Exactly solvable pieces for the spin-2 Heisenberg model on the bilayer prismatic pentagonal lattice, J = (1, 1, 1, 1, 1)

Spins 2 sit on the infinite bilayer prismatic pentagonal lattice. Its 2D cell has six sites (A1, A2, B1 to B4), and B3(−1,0) is B3 shifted by (−1,0) cells. Each cell's 13 bonds form five symmetry classes:
class 1, J₁ = 1: B1–B3, B1–B3(−1,0), B2–B4, B2–B4(−1,0) (in a layer, making chains)
class 2, J₂ = 1: A1–B2, A1–B4(0,−1), A2–B1, A2–B3(0,−1) (in a layer, making three-site paths)
class 3, J₃ = 1: A1–A1(1,0), A2–A2(1,0) (in a layer, making chains)
class 4, J₄ = 1: B1–B2, B3–B4 (rungs, making dimers)
class 5, J₅ = 1: A1–A2 (rungs, making dimers)
H = Σ J Sᵢ·Sⱼ counts each bond once, with ħ = 1. Bound the ground-state energy per site, e.

Decimal bounds are rounded outwards (lower ones down, upper ones up). Gaps and percentages come from the printed numbers.

Let cₖ be the mean of ⟨S·S⟩ over class k. The classes have 2/3, 2/3, 1/3, 1/3 and 1/6 bonds per site, so e = (2/3)c₁ + (2/3)c₂ + (1/3)c₃ + (1/3)c₄ + (1/6)c₅. An operator inequality on a small piece, averaged over its symmetry copies, constrains c₁, c₂, c₃, c₄ and c₅ in any state. Minimizing e under such constraints gives a lower bound. A piece's sites are numbered as listed, and a sum of spins shares its letter with its quantum number.

Single bonds allow −6 ≤ c₁, c₂, c₃, c₄, c₅ ≤ 4, so e ≥ −13, with the optimum c = (−6, −6, −6, −6, −6).

Stars.
(a) On the four-arm star {B1, A2, B2, B3, B3(−1,0)}, K = S₂+S₃+S₄+S₅ and T = S₁+K give S₁·K = (1/2)T(T+1) − (1/2)K(K+1) − 3, with minimum −18 at (K, T) = (8, 6) (next −16 at (7, 5), then −14 at (6, 4)). Its bonds 1–4, 1–5 (class 1), 1–2 (class 2) and 1–3 (class 4) give 2c₁ + c₂ + c₄ ≥ −18, which the last optimum's −24 violates.
(b) On the five-arm star {A1, A2, B2, A1(1,0), A1(−1,0), B4(0,−1)}, K = S₂+…+S₆ and T = S₁+K give S₁·K = (1/2)T(T+1) − (1/2)K(K+1) − 3, with minimum −22 at (K, T) = (10, 8) (next −20 at (9, 7), then −18 at (8, 6)). Its bonds 1–3, 1–6 (class 2), 1–4, 1–5 (class 3) and 1–2 (class 5) give 2c₂ + 2c₃ + c₅ ≥ −22, which the last optimum's −30 violates.
By (a) and (b), e = (1/3)(2c₁ + c₂ + c₄) + (1/6)(2c₂ + 2c₃ + c₅) ≥ −6 − 11/3 = −29/3, now at c = (−4, −4, −4, −6, −6).

Complete multipartite pieces.
(c) On the square {A1, B1, A2, B2} (opposite corners first), K = S₁+S₂, L = S₃+S₄ and T = K+L give K·L = (1/2)T(T+1) − (1/2)L(L+1) − (1/2)K(K+1), with minimum −20 at (K, L, T) = (4, 4, 0) (next −19 at (4, 4, 1)). Its bonds 1–4, 2–3 (class 2), 2–4 (class 4) and 1–3 (class 5) give 2c₂ + c₄ + c₅ ≥ −20, which the last optimum's −20 just meets.
They gain nothing, as c = (−4, −4, −4, −6, −6) still satisfies all 3 inequalities kept for these pieces. The others are 2c₃ + 2c₅ ≥ −20, from equal weights on the square {A1, A2(1,0), A2, A1(1,0)} (opposite corners first); and 2c₁ + 2c₄ ≥ −20, from equal weights on the square {B1, B4, B2, B3} (opposite corners first).

Trial states give upper bounds.
Point the spins in a plane, with A1 at 0°, A2 at 180°, B1 at 0°, B2 at 180°, B3 at 120°, B4 at 300°, and turn them by 240° and 120° per cell along the two axes. Then c₁ = 4cos 120°, c₂ = 4cos 180°, c₃ = 4cos 120°, c₄ = 4cos 180° and c₅ = 4cos 180°, so e ≤ −20/3 < −6.6666.
Put A2, B2 and B4 down and A1, B1 and B3 up, reversing with each step along the first axis. Then 2 of 4, 4 of 4, 2 of 2, 2 of 2 and 1 of 1 bonds are antiparallel, so c = (0, −4, −4, −4, −4) and e ≤ −6.
On each antiparallel bond, with i up and j down, now apply exp(−2iθ SˣᵢSʸⱼ), and write s = sin θ, u = cos θ. These gates commute, and a partner of spin S shortens a site's mean spin by u^(2S). Summing 2S over a site's partners gives m = 20 (A1, A2) and 12 (B1, B2, B3, B4). With g = uᵐ⁻¹, a gated bond's ⟨S·S⟩ is multiplied by gᵢgⱼ + s(gᵢ + gⱼ), and any other's by u^(2S) for each partner that its ends don't share:
  c₁ = −2u²² + 2u²⁴ − 4su¹¹
  c₂ = −4u³⁰ − 4su¹¹ − 4su¹⁹
  c₃ = −4u³⁸ − 8su¹⁹
  c₄ = −4u²² − 8su¹¹
  c₅ = −4u³⁸ − 8su¹⁹
At s = 0.08, c ≈ (−0.3208, −4.2427, −4.1428, −4.3450, −4.1428) and e ≤ −6.5620.

Each row keeps the pieces above it, except in the last column. Gaps run from the exact fractions above to the −20/3 of the coplanar state, relative to its magnitude.
pieces added | inequalities kept for these pieces (the strongest for each left side) | e ≥ | gap | e ≥ from these and single bonds
single bonds | 10 | −13.0000 | 95% | −13.0000
stars | 21 | −9.6667 | 45% | −9.6667
complete multipartite pieces | 3 | −9.6667 | 45% | −12.0000
The last column also rests on:
  for complete multipartite pieces, e = (1/2)c₁ + (1/3)c₂ + (1/3)c₃ + (1/6)(2c₂ + c₄ + c₅) + (1/12)(2c₁ + 2c₄) ≥ −3 − 2 − 2 − 10/3 − 5/3 = −12
Of the inequalities kept in all rows together, 19 aren't printed above, as no bound in the table needs them.

So −9.6667 ≤ e ≤ −6.6666. The coplanar state, with c = (−2, −4, −2, −4, −4), leaves slack 6 in (a) and 6 in (b). Multiplied by 1/3 and 1/6, that is 67% and 33% of the gap of 3. With e ≤ −20/3, single bonds and the lettered inequalities force c₁ ≤ 1.500; c₂ ≤ 3.500.

Varying J₃ alone also uses:
  2c₂ + c₅ ≥ −14, from equal weights on the three-arm star {A1, A2, B2, B4(0,−1)}
  2c₁ + c₄ ≥ −14, from equal weights on the three-arm star {B1, B2, B3, B3(−1,0)}
  2c₂ + 2c₃ ≥ −18, from equal weights on the four-arm star {A1, B2, A1(1,0), A1(−1,0), B4(0,−1)}
The bound is then a broken line:
J₃ | optimal c | e ≥
0 to 1 | (−4, −4, −4, −6, −6) | −25/3 − (4/3)J₃
1 to 2 | (−5, −4, −5, −4, −4) | −8 − (5/3)J₃